The ground-state spin of spins 1 on a polyhedron of 20 triangles and 2 pentagons

All 15 sites have spin s = 1. H = Σ J Sᵢ·Sⱼ over 35 bonds:
J = 1 on the path 1–2–…–15, 1–5, 1–13, 1–14, 2–11, 2–13, 3–9, 3–11, 4–6, 4–9, 5–14, 6–8, 6–9, 6–14, 7–14, 7–15, 8–10, 9–11, 10–12, 11–13, 12–15, 13–15
Without diagonalizing, which total spin from 0 to 15 has the least energy E(S)? M is the total Sᶻ.

Bounds are rounded outwards (lower ones down, upper ones up). Differences and the percentage come from the printed bounds.

Lieb–Mattis fails on the loop 1–2–13–1, with its 3 antiferromagnetic bonds. A best collinear state turns 3, 5, 6, 7, 10, 13 down and frustrates 11 bonds, for an energy −35 + 2×11 = −13 and |M| = 3. Others tie with it at |M| = 1. A matrix-product state certifies E(0) ≤ −24.458. Any sector with a lower bound above that is out.

Split H − 4M into solvable pieces and their symmetry images, whose minima add up to a lower bound. S(A) sums the spins on the sites A, and a ⊗ b → c gives the sizes of two spins and of their sum. M′ is a piece's own M:
  0.25 S₁·S(2,5) − 0.5M′ is least at 1 ⊗ 2 → 1: 0.25×(−3) − 0.5×1 = −1.25 [10 images]
  0.25 S(1,2,13)² − M′ is least at spin 1: 0.25×2 − 1×1 = −0.5 [10 images]
  0.25 S(1,13,14)² − 0.5M′ is least at spin 0: 0.25×0 − 0.5×0 = 0 [10 images]
Bonds in several pieces get their full J: 0.5 + 2×0.25 = 1 on 1–2; 2×0.5 = 1 on 1–13, 6–9 (and bonds equivalent by symmetry). The pieces' fields total 2×1 + 4×0.5 = 4 on every site. Subtract the squares' s(s+1) terms, 30. The sum is −10×1.25 − 10×0.5 − 30 = −47.5, so at M = S, E(S) ≥ −47.5 + 4S. That reaches −24.458 at S ≈ 5.76, and excludes S ≥ 6.

A moment bound minimizes ⟨H⟩ requiring only ⟨O†O⟩ ≥ 0 for spin polynomials O of a given degree (at degree 3, scalars and vectors on connected sites), and that S² acts as S(S+1) in the moments used. Optimality adds two facts about a sector's lowest state: ⟨[H, Sᵢ·Sⱼ×Sₖ]⟩ = 0, and ⟨[O, [H, O]]⟩ ≥ 0 for O = Σ c Sᵢ·Sⱼ. Certified bounds on E(S) (costs are for S = 0), with a dash where one wasn't run:
S | multiplets | degree 1 (10 moments, <0.1 s) ≥ | degree 2 (339, 0.4 s) ≥ | + optimality (339, 0.5 s) ≥ | + degree 3 (2991, 17 s) ≥ | trial ≤
0 | 83,097 | −36.632 | −25.417 | −25.264 | −24.738 | −24.458
1 | 227,475 | −36.209 | −24.973 | −24.823 | −24.348 | −23.906
2 | 315,420 | −35.363 | −24.063 | – | – | –
3 | 334,425 | −34.091 | −22.695 | – | – | –
4 | 295,659 | −32.392 | −20.862 | – | – | –
5 | 224,796 | −30.261 | −18.556 | – | – | –
The spins not listed are already excluded.

Degree 1 removes none; degree 2 removes S = 2 to 5; optimality removes none; degree 3 removes S = 1. E(0) is enclosed to 0.28 (1.1% of 24.458). So the ground state has S = 0, and not the collinear 1 or 3. The lowest level of another spin lies between −24.348 + 24.458 = 0.11 and −23.906 + 24.738 = 0.832 higher. In H − hM, no higher spin crosses before h = 0.11.

Uncertified, symmetrized ⟨Sᵢ·Sⱼ⟩ at S = 0 in the last relaxation (trial state in brackets), for one bond of each symmetry class: −1.14 (−1.13) on 1–2, −0.42 (−0.41) on 1–13, −1.00 (−1.00) on 6–9.